Consistent marginals for the spin-3/2 Heisenberg J₁–J₂ chain with single-ion anisotropy

Each site n ∈ ℤ has a spin Sₙ of length 3/2 (ħ = 1), and

H = Σₙ [Sₙ·Sₙ₊₁ + 1.5 Sₙ·Sₙ₊₂ + 0.25 (Sᶻₙ)²].

Bound the ground-state energy per site, e, by requiring a cluster's density matrix to look translation invariant.

Gaps and percentages come from the printed, rounded numbers.

On S₁…S₄, sharing each term equally among its copies gives

K = (1/3) (S₁·S₂ + S₂·S₃ + S₃·S₄) + (3/4) (S₁·S₃ + S₂·S₄) + (1/16) [(Sᶻ₁)² + (Sᶻ₂)² + (Sᶻ₃)² + (Sᶻ₄)²],

whose translates add up to H. The lowest sectors of K begin at −5.724 for total Sᶻ = 0 (44 states), −5.195 for ±1 (40) and −4.075 for ±2 (31). So e ≥ −5.724 (bounds are verified and rounded outwards). Averaged over translations, the true state has the same reduced density matrix (marginal) on S₁S₂S₃ and S₂S₃S₄, and minimizing ⟨K⟩ under that condition raises the bound to −5.327. To see what matters, each row below requires one more operator to have the same mean on all its copies in the cluster. Each was picked for its gain and simplicity, from up to 13 tried at that step.

operator | copies' means in the previous optimal density matrix | e ≥ | part of the full gain so far
Sₙ·Sₙ₊₁ | −2.05, 1.81, −2.05 | −5.328 | 99.7%

The multipliers of these conditions add terms that cancel between translates. Rounded, they give the certificate

K′ = 0.25 S₁·S₂ + 0.5 S₂·S₃ + 0.25 S₃·S₄ + 0.75 S₁·S₃ + 0.75 S₂·S₄ + 0.125 (Sᶻ₂)² + 0.125 (Sᶻ₃)².

The lowest sectors of K′ begin at −5.328 for total Sᶻ = 0, −4.973 for ±1 and −4.049 for ±2. So e ≥ −5.328. The full −5.327 uses all the conditions, in a separate certificate.

Matrix-product states of bond dimension χ give e ≤ −3.589 (χ = 2), −3.928 (χ = 4), −4.019 (χ = 8), −4.054 (χ = 16) and −4.079 (χ = 32). The best product state found has −3.380, so the correlation energy is about 0.699. The table's three lower bounds impose no condition, equal means for the terms of H, and equal marginals. The gap from the third to −4.079 is given relative to the correlation energy.

cluster | states | no condition | terms of H | marginals | gap | time
S₁S₂S₃ | 64 | −5.404 | −5.329 | −5.328 | 179% | 0.07 s
S₁…S₄ | 256 | −5.724 | −5.328 | −5.327 | 179% | 0.1 s

Hence −5.327 ≤ e ≤ −4.079. The lower bound comes from the marginals on S₁…S₄, by a separate certificate that is not printed. On S₁…S₄, operators outside H close 0.1% of the gap left at −5.328.

uncertified mean | optimum on 4 spins | trial state
Sₙ·Sₙ₊₁ | 0.000 | −0.266
Sₙ·Sₙ₊₂ | −3.741 | −2.705
(Sᶻₙ)² | 1.140 | 0.976

The optimum has entropy under 0.01 bits on S₁…S₄ but 1.99 on S₁S₂S₃, a drop that no translation-invariant state can have.

With coefficient g on O = (Sᶻₙ)², equal marginals within S₁…S₄ and freshly optimized trial states with χ ≤ 16 give:

g | e ≥ | e ≤ | product state | gap | ⟨O⟩ at the optimum | in the trial state
0.125 | −5.473 | −4.177 | −3.470 | 183% | 1.195 | 1.028
0.25 | −5.327 | −4.054 | −3.380 | 189% | 1.140 | 0.950
0.375 | −5.188 | −3.939 | −3.292 | 193% | 1.085 | 0.890
0.5 | −5.055 | −3.831 | −3.206 | 196% | 1.033 | 0.842
0.75 | −4.810 | −3.630 | −3.041 | 200% | 0.933 | 0.763